Handy–Bessis bounds for the well 0.5x⁴ − x³ + 3x²

A particle on the whole line has H = p² + V, with V = 0.5x⁴ − x³ + 3x² and ħ = 2m = 1. Bound the lowest level, E₀.

Bounds, including derived ones, are rounded outwards (lower ones down, upper ones up). Widths come from the printed numbers.

The lowest state has no node, so μₜ = ∫xᵗψ dx are the moments of a positive measure. For a test function h, (H − E)h = R with
  R = −h″ + (0.5x⁴ − x³ + 3x² − E)h.
At E = E₀, ∫Rψ dx = 0. Taking h = xᵗ gives
  0.5μₜ₊₄ − μₜ₊₃ + 3μₜ₊₂ − Eμₜ − t(t − 1)μₜ₋₂ = 0
With μ₀ = 1, in terms of E, μ₁, μ₂ and μ₃,
  μ₄ = 2E − 6μ₂ + 2μ₃
  μ₅ = 4E + 2Eμ₁ − 12μ₂ − 2μ₃
  μ₆ = 4 − 4E + 4Eμ₁ + 12μ₂ + 2Eμ₂ − 16μ₃
  μ₇ = 8 − 32E + 12μ₁ − 4Eμ₁ + 96μ₂ + 4Eμ₂ − 20μ₃ + 2Eμ₃

Their Hankel matrix must be positive. For instance,
  μ₂μ₄ − μ₃² = 2Eμ₂ − 6μ₂² + 2μ₂μ₃ − μ₃² ≥ 0
  μ₄μ₆ − μ₅² = 8E − 24E² − 8E²μ₁ − 24μ₂ + 144Eμ₂ + 4E²μ₂ + 8μ₃ − 24Eμ₃ − 4E²μ₁² + 24Eμ₁μ₂ + 16Eμ₁μ₃ − 216μ₂² − 12Eμ₂² + 72μ₂μ₃ + 4Eμ₂μ₃ − 36μ₃² ≥ 0
Where that fails, some h has R > 0, which the integral above forbids at E₀. At E = 1,
  h = x⁴ − 5x² + x + 9.7
  h″ = 12x² − 10
  R = 0.5x⁸ − x⁷ + 0.5x⁶ + 5.5x⁵ − 12.15x⁴ − 6.7x³ + 22.1x² − x + 0.3
R is positive, with minimum 0.29 at x ≈ 0.0229. As h > 0 too, the local energy E + R/h exceeds E, and E₀ > 1 (Barta).
At E = 2.5,
  h = x⁶ − 10x⁴ + 2.6x³ + 36x² − 9x − 39
  h″ = 30x⁴ − 120x² + 15.6x + 72
  R = 0.5x¹⁰ − x⁹ − 2x⁸ + 11.3x⁷ − 17.1x⁶ − 32.7x⁵ + 92.5x⁴ + 5.5x³ − 87x² + 6.9x + 25.5
R is positive, with minimum 0.85 at x ≈ −0.694. Here h changes sign at x ≈ −1.16 and 1.57. Kept only where h < 0, so that hR < 0, the test function is a trial state of energy below E, so E₀ < 2.5.
The table has the best bounds found as more moments are used, each with an exactly checked h. Diagonalization guides the search for E. The interval's width is relative to the first excitation energy, E₁ − E₀ ≈ 3.68.

moments up to | matrix size | E₀ | width | seconds
x⁴ | 3 | ≥ −0.1 | — | 0.02
x⁶ | 4 | ≥ −0.1 | — | 0.02
x⁸ | 5 | ≥ 1.1 | — | 0.03
x¹⁰ | 6 | [1.2, 2.26] | 0.29 | 0.04
x¹² | 7 | [1.66, 2.12] | 0.13 | 0.04
x¹⁴ | 8 | [1.72, 1.86] | 0.038 | 0.05
x¹⁶ | 9 | [1.770, 1.811] | 0.011 | 0.07
x²⁰ | 11 | [1.7907, 1.7950] | 0.0012 | 0.08
x²⁴ | 13 | [1.79366, 1.79411] | 1.2×10⁻⁴ | 0.1
x²⁸ | 15 | [1.793933, 1.793977] | 1.2×10⁻⁵ | 0.2
x³² | 17 | [1.7939469, 1.7939514] | 1.2×10⁻⁶ | 0.2
x⁴⁰ | 21 | [1.79394795, 1.79394800] | 1.4×10⁻⁸ | 0.4

Any positive factor may multiply both the measure and the test function, which changes the recursion. With moments up to x¹⁴, and factors scaled to the diagonalized state's size:

factor | E₀ | width
exp(−0.4x²) | [1.7923, 1.801] | 0.0024
exp(−x²) | [1.79373, 1.79404] | 8.4×10⁻⁵
exp(−2x²) | [−26.4, 1.814] | 7.7

With the factor exp(−x²),
  R = −h″ + 4xh′ + (0.5x⁴ − x³ − x² + 2 − E)h
  0.5μₜ₊₄ − μₜ₊₃ − μₜ₊₂ + [2(2t + 1) − E]μₜ − t(t − 1)μₜ₋₂ = 0
At E = 1.72,
  h = x⁴ + 7x³ + 13x² + 12x + 104
  h′ = 4x³ + 21x² + 26x + 12
  h″ = 12x² + 42x + 26
  R = 0.5x⁸ + 2.5x⁷ − 1.5x⁶ − 14x⁵ + 43.28x⁴ − 30.04x³ − 8.36x² + 9.36x + 3.12
R is positive, with minimum 0.75 at x ≈ −0.311. Also h > 0, so E₀ > 1.72.
At E = 1.87,
  h = x⁴ − 2x³ − 2x² − 3x − 23
  h′ = 4x³ − 6x² − 4x − 3
  h″ = 12x² − 12x − 4
  R = 0.5x⁸ − 2x⁷ + 2.5x⁵ + 9.63x⁴ + 1.74x³ − 5.26x² − 0.39x + 1.01
R is positive, with minimum 0.090 at x ≈ −0.615. Here h changes sign at x ≈ −1.85 and 3.42, so E₀ < 1.87.

moments up to | E₀ with this factor | width | seconds
x⁴ | ≥ −2.1 | — | 0.02
x⁶ | [1.48, 2.24] | 0.21 | 0.03
x⁸ | [1.745, 1.85] | 0.029 | 0.03
x¹⁰ | [1.787, 1.804] | 0.0046 | 0.04
x¹² | [1.7928, 1.7952] | 6.5×10⁻⁴ | 0.04
x¹⁴ | [1.79373, 1.79404] | 8.4×10⁻⁵ | 0.05
x¹⁶ | [1.793923, 1.793992] | 1.9×10⁻⁵ | 0.05
x²⁰ | [1.7939464, 1.79394837] | 5.4×10⁻⁷ | 0.08
x²⁴ | [1.79394797, 1.79394804] | 1.9×10⁻⁸ | 0.1

Together, these bounds put E₀ in [1.79394797, 1.79394800].

Perturbation theory about the oscillator 4x², whose lowest state is exp(−x²), multiplies that state by 1 + h₁ + h₂ + …, with
  h₁ = (24x + 15x² + 16x³ − 6x⁴)/192
  h₂ = (2880x + 8370x² + 3120x³ + 5955x⁴ − 192x⁵ + 620x⁶ − 960x⁷ + 180x⁸)/368640
Its partial sums, of the terms as rounded, compare with the best bounds on E₀ as follows.

order | energy term | sum | (sum − nearer bound)/(E₁ − E₀)
0 and 1 | 1.84375 | 1.843750 | 0.014
2 | −93/2048 ≈ −0.045410 | 1.798340 | 0.0012
3 | −75/131072 ≈ −0.000572 | 1.797768 | 0.0010
4 | ≈ −0.004643 | 1.793125 | −2.2×10⁻⁴
5 | ≈ 0.001866 | 1.794991 | 2.8×10⁻⁴
6 | ≈ −0.001864 | 1.793127 | −2.2×10⁻⁴

Let E* be the lowest level for V = 0.5x⁴ − 0.5x³ + 3x². With test functions exp(−x²) h,
  R = −h″ + 4xh′ + (0.5x⁴ − 0.5x³ − x² + 2 − E)h
  0.5μₜ₊₄ − 0.5μₜ₊₃ − μₜ₊₂ + [2(2t + 1) − E]μₜ − t(t − 1)μₜ₋₂ = 0
  μ₄ = −4 + 2E + 2μ₂ + μ₃
  μ₅ = −4 + 2E − 12μ₁ + 2Eμ₁ + 2μ₂ + 3μ₃
  μ₆ = −8 + 6E − 12μ₁ + 2Eμ₁ − 14μ₂ + 2Eμ₂ + 5μ₃
At E = 1.7,
  h = x² + 0.4x + 9
  h′ = 2x + 0.4
  h″ = 2
  R = 0.5x⁶ − 0.3x⁵ + 3.3x⁴ − 4.9x³ − 0.7x² + 1.72x + 0.7
R is positive, with minimum 0.27 at x ≈ −0.336. Also h > 0, so E* > 1.7.
At E = 1.85,
  h = x⁴ − 1.3x³ − 2.3x² − 1.9x − 30
  h′ = 4x³ − 3.9x² − 4.6x − 1.9
  h″ = 12x² − 7.8x − 4.6
  R = 0.5x⁸ − 1.15x⁷ − 1.5x⁶ + 1.5x⁵ + 4.4x⁴ + 1.105x³ − 0.745x² − 0.085x + 0.1
R is positive, with minimum 0.032 at x ≈ −0.465. Here h changes sign at x ≈ −2.19 and 3.16, so E* < 1.85.
Moments up to x²⁴ put E* in [1.83006218, 1.83006222], and E* − E₀ in [0.03611418, 0.03611425].